Two-electron density-matrix bounds for MgF⁺ at 2.9 Å, (8e, 8o)

The bond is stretched from 1.72 to 2.9 Å. H is the Coulomb Hamiltonian of 8 electrons in the 8 natural orbitals of a ¹A₁ CASSCF/cc-pVTZ solution, with 6 inner orbitals (4 a₁, 1 b₁, 1 b₂) kept full. This finite model is defined by its integrals in double precision, and its lower bounds say nothing about the continuum.

Orbitals (C2v labels; main atomic weights; outer means beyond the valence shells):
1 (a₁): F 2sσ
2 (b₁), 3 (b₂): F 2pπ
4 (a₁): σ; F 2p 61%, Mg 3s 37%
5 (a₁): σ*; Mg 3s 58%, F 2p 38%
6 (b₁), 7 (b₂): outer F pπ
8 (a₁): outer F sσ

The determinant Φ with occupations |22220000⟩ lies at −298.6467 hartree. E is H's lowest singlet eigenvalue, in millihartree (mEh) from there, and −E will be called the correlation energy. How closely does each positivity condition bound E, and what does it forbid?

Energy bounds are rounded outwards (lower ones down, upper ones up). The gaps and percentages that follow come from the printed numbers, and are rounded down where marked ≥.

⟨H⟩ is linear in the one- and two-electron density matrices (the moments), so its minimum under conditions that every state obeys is a lower bound, here certified in interval arithmetic. The minimizing moments are called the optimum. With annihilators a, occupations n = a†a and their total N, ⟨B†B⟩ ≥ 0 for any linear combination B of monomials aa (D), a†a† (Q) or a†a (G). For aaa (T1) or a†aa (T2), the three-electron terms cancel in ⟨B†B + BB†⟩ ≥ 0. The moments are spin-invariant, and obey the sum rules ⟨X(N − 8)⟩ = ⟨XS_z⟩ = 0 for X = 1 or a†a. So the 8 electrons form 10 singlet and 18 triplet pairs, as do the 8 holes. The 352 distinct moments fill blocks of these sizes.
operators | A₁ | A₂ | B₁ | B₂
D, Q, spin 0 | 16 | 4 | 8 | 8
D, Q, spin 1 | 8 | 4 | 8 | 8
G, spin 0 | 24 | 8 | 16 | 16
G, spin 1 | 24 | 8 | 16 | 16
T1, spin 1/2 | 52 | 32 | 42 | 42
T1, spin 3/2 | 12 | 16 | 14 | 14
T2, spin 1/2 | 160 | 96 | 128 | 128
T2, spin 3/2 | 64 | 48 | 56 | 56

H couples Φ by V = 221 mEh to a function with occupations |22202000⟩ that lies Δ = 260 above it, so those two alone reach about Δ/2 − √(V² + Δ²/4) = −126. Full CI (492 ¹A₁ functions) gives a state Ψ with the leading weights |22220000⟩ 0.779, |22202000⟩ 0.200, |21120110⟩ 0.0033, |20220200⟩ 0.0019, |22020020⟩ 0.0019, |11220101⟩ 0.0019 and occupations 1.992, 1.986, 1.986, 1.587, 0.413, 0.014, 0.014, 0.008. Ψ proves E ≤ −209.629 and is numerically exact, so a lower bound's gap to that is its own slack. Among cheaper upper bounds, CISD (51 functions) gives −190.3, CISDT (159 functions) gives −191.1 and CISDTQ (333 functions) gives −209.19.

In the ladder, Pauli caps each spin orbital at one electron. An eigenvalue is the least value of a condition's mean square over B with coefficients of norm 1, and the last column has those below −10⁻⁵ of the next two conditions, at each optimum.
conditions | E ≥ | gap | gap over −E | seconds | eigenvalues
D | −5444 | 5234.371 | 2497% | 0.04 | Q −1.9, G −5.5
D+Pauli | −3661 | 3451.371 | 1646% | 0.04 | Q −0.98, G −3.9
DQ | −1078 | 868.371 | 414% | 0.05 | G −1.4, T1 −0.24
DG | −259.1 | 49.471 | 24% | 0.07 | Q −0.26, T1 −0.26
DQG | −220.55 | 10.921 | 5.2% | 0.09 | T1 −0.0043, T2 −0.0078
DQG+T1 | −214.43 | 4.801 | 2.3% | 0.2 | T2 −0.0039
DQG+T2 | −209.915 | 0.286 | 0.14% | 1.3 | T1 −0.00003
DQG+T1+T2 | −209.910 | 0.281 | 0.13% | 1.5 | –

D alone lets orbital 1 [F 2sσ] hold 3.92 electrons, and Pauli closes 34% of the D gap.

The D+Pauli optimum violates Q, for example on orbitals 1 [F 2sσ] and 3 [F 2pπ]. Take B₁ = a†₁↑a†₃↓ and B₂ = a†₁↓a†₃↑.
rounded mean of | Ψ | D+Pauli
B₁†B₁ = (1−n₁↑)(1−n₃↓) = 1 − n₁↑ − n₃↓ + n₁↑n₃↓ | 0.001 | −0.181
B₂†B₂ = (1−n₁↓)(1−n₃↑) = 1 − n₁↓ − n₃↑ + n₁↓n₃↑ | 0.001 | −0.181
B₁†B₂ = a₃↓a₁↑a†₁↓a†₃↑ = a†₁↓a†₃↑a₃↓a₁↑ | −0.001 | 0.638
The last column's −0.181 for B₁ is already impossible, and the cross term makes it worse. For B = B₁ − B₂, ⟨B†B⟩ = −0.181 − 0.181 − 2×0.638 = −1.638, against 0.004 in Ψ. In all, Q closes 75% of the D+Pauli gap. Imposing this 2×2 block alone gives E ≥ −3447, or 8.3% of the gain from Q. All of Q on these 2 orbitals gives E ≥ −3429, or 9.0% of that gain.

The DQ optimum violates G, for example on orbitals 2 [F 2pπ], 4 [σ], 5 [σ*] and 6 [outer F pπ]. Take B₁ = a†₅↓a₄↓, B₂ = a†₄↑a₅↑ and B₃ = a†₂↑a₆↑.
rounded mean of | Ψ | DQ
B₁†B₁ = n₄↓(1−n₅↓) = n₄↓ − n₄↓n₅↓ | 0.793 | 0.730
B₂†B₂ = (1−n₄↑)n₅↑ = n₅↑ − n₄↑n₅↑ | 0.206 | 0.268
B₃†B₃ = (1−n₂↑)n₆↑ = n₆↑ − n₂↑n₆↑ | 0.007 | 0.072
B₁†B₂ = a†₄↓a₅↓a†₄↑a₅↑ = a†₄↑a†₄↓a₅↓a₅↑ | −0.402 | −0.392
B₁†B₃ = a†₄↓a₅↓a†₂↑a₆↑ = −a†₂↑a†₄↓a₆↑a₅↓ | 0.022 | 0.222
B₂†B₃ = a†₅↑a₄↑a†₂↑a₆↑ = −a†₂↑a†₅↑a₆↑a₄↑ | −0.013 | 0.060
For B = B₁ + B₂ − B₃, the last column gives ⟨B†B⟩ = 0.730 + 0.268 + 0.072 − 2×0.392 − 2×0.222 − 2×0.060 = −0.278, against 0.184 in Ψ. In all, G closes 99% of the DQ gap. Imposing this 3×3 block alone gives E ≥ −1041, or 4.3% of the gain from G. All of G on these 4 orbitals gives E ≥ −911, or 19% of that gain.

The DG optimum violates Q, for example on orbital 2 [F 2pπ]. For B = a†₂↑a†₂↓, B†B = (1−n₂↑)(1−n₂↓) = 1 − n₂↑ − n₂↓ + n₂↑n₂↓ has the mean 0.003 in Ψ, but −0.041 in that optimum. In all, Q closes 78% of the DG gap. Imposing this inequality alone gives E ≥ −258.6, or 1.3% of the gain from Q.

The DQG optimum violates T1, for example on orbitals 2 [F 2pπ], 4 [σ], 5 [σ*] and 6 [outer F pπ]. Take B₁ = a₆↑a₅↓a₂↑ and B₂ = a₆↑a₄↓a₂↑ (braces are anticommutators).
rounded mean of | Ψ | DQG
{B₁†, B₁} = n₂↑n₅↓n₆↑ + (1−n₂↑)(1−n₅↓)(1−n₆↑) = 1 − n₂↑ − n₅↓ − n₆↑ + n₂↑n₅↓ + n₂↑n₆↑ + n₅↓n₆↑ | 0.0006 | 0.0023
{B₂†, B₂} = n₂↑n₄↓n₆↑ + (1−n₂↑)(1−n₄↓)(1−n₆↑) | 0.0005 | 0.0005
{B₁†, B₂} = [n₂↑n₆↑ − (1−n₂↑)(1−n₆↑)]a†₅↓a₄↓ = −(1 − n₂↑ − n₆↑)a†₅↓a₄↓ | 0.0000 | −0.0031
In the last column the cross term's size exceeds the Cauchy–Schwarz limit √(0.0023×0.0005) = 0.0011. For B = B₁ + B₂, ⟨B†B + BB†⟩ = 0.0023 + 0.0005 − 2×0.0031 = −0.0034, against 0.0011 in Ψ. In all, T1 closes 56% of the DQG gap. Imposing this 2×2 block alone gives E ≥ −220.47, or 1.3% of the gain from T1. All of T1 on these 4 orbitals gives E ≥ −220.19, or 5.9% of that gain.

The DQG optimum violates T2, for example on orbitals 4 [σ] and 5 [σ*]. Take B₁ = a†₅↓a₅↑a₄↑ and B₂ = a†₄↓a₅↑a₄↑.
rounded mean of | Ψ | DQG
{B₁†, B₁} = n₄↑n₅↑(1−n₅↓) + (1−n₄↑)(1−n₅↑)n₅↓ = n₅↓ + n₄↑n₅↑ − n₄↑n₅↓ − n₅↑n₅↓ | 0.0008 | 0.0054
{B₂†, B₂} = n₄↑(1−n₄↓)n₅↑ + (1−n₄↑)n₄↓(1−n₅↑) | 0.0008 | 0.0010
{B₁†, B₂} = −[n₄↑n₅↑ − (1−n₄↑)(1−n₅↑)]a†₄↓a₅↓ = (1 − n₄↑ − n₅↑)a†₄↓a₅↓ | 0.0000 | −0.0068
In the last column the cross term's size exceeds the Cauchy–Schwarz limit √(0.0054×0.0010) = 0.0023. For B = B₁ + B₂, ⟨B†B + BB†⟩ = 0.0054 + 0.0010 − 2×0.0068 = −0.0072, against 0.0016 in Ψ. In all, T2 closes 97% of the DQG gap. Imposing this 2×2 block alone gives E ≥ −220.29, or 2.4% of the gain from T2. All of T2 on these 2 orbitals gives E ≥ −220.29, or 2.4% of that gain.

The DQG+T1 optimum violates T2, for example on orbitals 1 [F 2sσ], 2, 3 [F 2pπ], 4 [σ] and 6 [outer F pπ]. Take B₁ = a†₃↓a₃↑a₂↑, B₂ = a†₄↓a₄↑a₂↑, B₃ = a†₁↓a₂↑a₁↑ and B₄ = a†₆↓a₆↑a₂↑.
rounded mean of | Ψ | DQG+T1
{B₁†, B₁} = n₂↑n₃↑(1−n₃↓) + (1−n₂↑)(1−n₃↑)n₃↓ = n₃↓ + n₂↑n₃↑ − n₂↑n₃↓ − n₃↑n₃↓ | 0.00372 | 0.00551
{B₂†, B₂} = n₂↑n₄↑(1−n₄↓) + (1−n₂↑)(1−n₄↑)n₄↓ | 0.00168 | 0.00194
{B₃†, B₃} = n₁↑(1−n₁↓)n₂↑ + (1−n₁↑)n₁↓(1−n₂↑) | 0.00236 | 0.00193
{B₄†, B₄} = n₂↑n₆↑(1−n₆↓) + (1−n₂↑)(1−n₆↑)n₆↓ | 0.00064 | 0.00074
{B₁†, B₂} = [n₂↑ + (1−n₂↑)]a†₃↑a†₄↓a₄↑a₃↓ = a†₃↑a†₄↓a₄↑a₃↓ | −0.00043 | −0.00155
{B₁†, B₃} = −[n₂↑ + (1−n₂↑)]a†₁↓a†₃↑a₃↓a₁↑ = −a†₁↓a†₃↑a₃↓a₁↑ | 0.00074 | 0.00092
{B₁†, B₄} = [n₂↑ + (1−n₂↑)]a†₃↑a†₆↓a₆↑a₃↓ = a†₃↑a†₆↓a₆↑a₃↓ | 0.00047 | 0.00089
{B₂†, B₃} = −[n₂↑ + (1−n₂↑)]a†₁↓a†₄↑a₄↓a₁↑ = −a†₁↓a†₄↑a₄↓a₁↑ | 0.00052 | 0.00051
{B₂†, B₄} = [n₂↑ + (1−n₂↑)]a†₄↑a†₆↓a₆↑a₄↓ = a†₄↑a†₆↓a₆↑a₄↓ | 0.00025 | 0.00044
{B₃†, B₄} = −[n₂↑ + (1−n₂↑)]a†₁↑a†₆↓a₆↑a₁↓ = −a†₁↑a†₆↓a₆↑a₁↓ | −0.00041 | −0.00059
For B = B₁ + B₂ − B₃ − 2B₄, the last column gives ⟨B†B + BB†⟩ = 0.00551 + 0.00194 + 0.00193 + 4×0.00074 − 2×0.00155 − 2×0.00092 − 4×0.00089 − 2×0.00051 − 4×0.00044 − 4×0.00059 = −0.00130, against 0.00242 in Ψ. In all, T2 closes 94% of the DQG+T1 gap. Imposing this 4×4 block alone gives E ≥ −214.41, or 0.4% of the gain from T2. All of T2 on these 5 orbitals gives E ≥ −214.41, or 0.4% of that gain.

The optima's moments, here and above, are uncertified. In this selection, n with no arrow counts both spins, and S is an orbital's spin.
rounded mean of | Ψ | DQG+T1+T2 | DQG+T1 | DQG | DQ
n₁ | 1.992 | 1.992 | 1.991 | 1.989 | 1.856
n₂, n₃ | 1.986 | 1.985 | 1.979 | 1.975 | 1.856
n₄ | 1.587 | 1.587 | 1.596 | 1.598 | 1.463
n₅ | 0.413 | 0.414 | 0.416 | 0.420 | 0.539
n₆, n₇ | 0.014 | 0.014 | 0.015 | 0.016 | 0.143
n₈ | 0.008 | 0.008 | 0.009 | 0.010 | 0.144
a†₅↑a†₅↓a₄↓a₄↑ | −0.402 | −0.401 | −0.393 | −0.390 | −0.392
a†₆↑a†₆↓a₂↓a₂↑ | −0.050 | −0.050 | −0.053 | −0.052 | −0.257
a†₈↑a†₈↓a₁↓a₁↑ | −0.022 | −0.022 | −0.020 | −0.012 | −0.275
S₂·S₆ | −0.006 | −0.005 | −0.005 | −0.006 | 0.000

So −209.910 ≤ E ≤ −209.629. CISD provably holds at least 190.3/220.55 ≥ 86.2% of the correlation energy by DQG, and 190.3/209.910 ≥ 90.6% by DQG+T1+T2.